A pseudospin-7/2 Bose gas with collision energies 4, 0, 2, 5: bounds for all particle numbers

N bosons share the 8 states of a pseudospin f = 7/2, such as the lowest Landau level of a sphere with 7 vortices. With n_F the number of pairs of total spin F = 1, 3, 5, 7,
H = 4 n₁ + 2 n₅ + 5 n₇.
Bound the ground-state energy E_N for every N, and the energy per pair e = lim 2E_N/N².

Bounds are rounded outwards (lower ones down, upper ones up).

The energy per pair is linear in the fractions x_F of pairs with each F, and any condensate bounds it from above. In one Zeeman state the x_F are squared Clebsch–Gordan coefficients, and the energies are about 5 for |7/2⟩, 3.615 for |5/2⟩, 2.716 for |3/2⟩ and 3.241 for |1/2⟩. The lowest has x = (0, 10/33, 10/39, 63/143). Among all superpositions of two Zeeman states, the following have the two lowest interior minima. The state √p |7/2⟩ + √(1 − p) |−3/2⟩ has 5 p² + (1165/429) (1 − p)² + (860/429) p(1 − p), which is 1889/858 ≤ 2.202 at p = 3/10. The state √p |3/2⟩ + √(1 − p) |−3/2⟩ has at most (1165/429) p² + (1165/429) (1 − p)² + 4.4857 p(1 − p), which is at most 2.480 at p = 1/2. A search over all 8 amplitudes finds nothing below the best of these, so e ≤ 2.202, with x ≈ (0, 0.371, 0.314, 0.315).

For k = 1, …, 7, the rank-k multipole's square, N + 2 Σ R_k(F) n_F with the 6j symbol R_k(F) = 8{7/2 7/2 F; 7/2 7/2 k}, isn't negative. So G_k = Σ R_k(F) x_F ≥ −1/(N − 1), which tends to 0. Minimizing over the x_F under such conditions bounds e from below. Start from e ≥ 0 at x₃ = 1, and each time impose the violated one that gains most.
1. G₁ = (−59 x₁ − 39 x₃ − 3 x₅ + 49 x₇)/63 is −13/21 there. Imposing G₁ ≥ 0 gives e ≥ 2.173, at x₅ = 49/52 and x₇ = 3/52. In its place, G₄ (which was −0.44) would give 0.990 and G₅ (which was −0.013) would give 0.069.
2. G₂ = (85 x₁ + 5 x₃ − 55 x₅ + 49 x₇)/105 is −7/15 there. Imposing G₂ ≥ 0 gives e ≥ 2.201, at x₃ = 49/132, x₅ = 49/156 and x₇ = 45/143.
All 7 now hold. As Σ x_F = 1,
4 x₁ + 2 x₅ + 5 x₇ = 1889/858 + (2037/572) G₁ + (35/572) G₂ + (727/143) x₁,
so for every N, (1889/858) N(N − 1) − (518/143) N ≤ 2E_N ≤ (1889/858) N(N − 1).

The two sides meet: e = 1889/858, against a mean of 109/36 over all pair states. So the condensate √(3/10) |7/2⟩ + √(7/10) |−3/2⟩ is a global minimum, and any other also has G₁ = G₂ = x₁ = 0. Unrounded, the best condensate has G₁ = 0, G₂ = 0, G₃ ≈ 0.21, G₄ = 0, G₅ ≈ 0.11, G₆ ≈ 0.23, G₇ ≈ 0.084.

At finite N, the bounds on E_N are:
N | ≥ (same certificate) | ≥ (linear program at this N) | ≤ (diagonalization) | ≤ (condensate)
6 | 22.1 | 22.1 | 22.6 | 33.1
8 | 47.1 | 47.1 | 48.1 | 61.7
9 | 62.9 | 62.9 | 63.6 | 79.3
12 | 123.5 | 123.5 | 123.9 | 145.4
16 | 235.2 | 235.2 | 235.8 | 264.2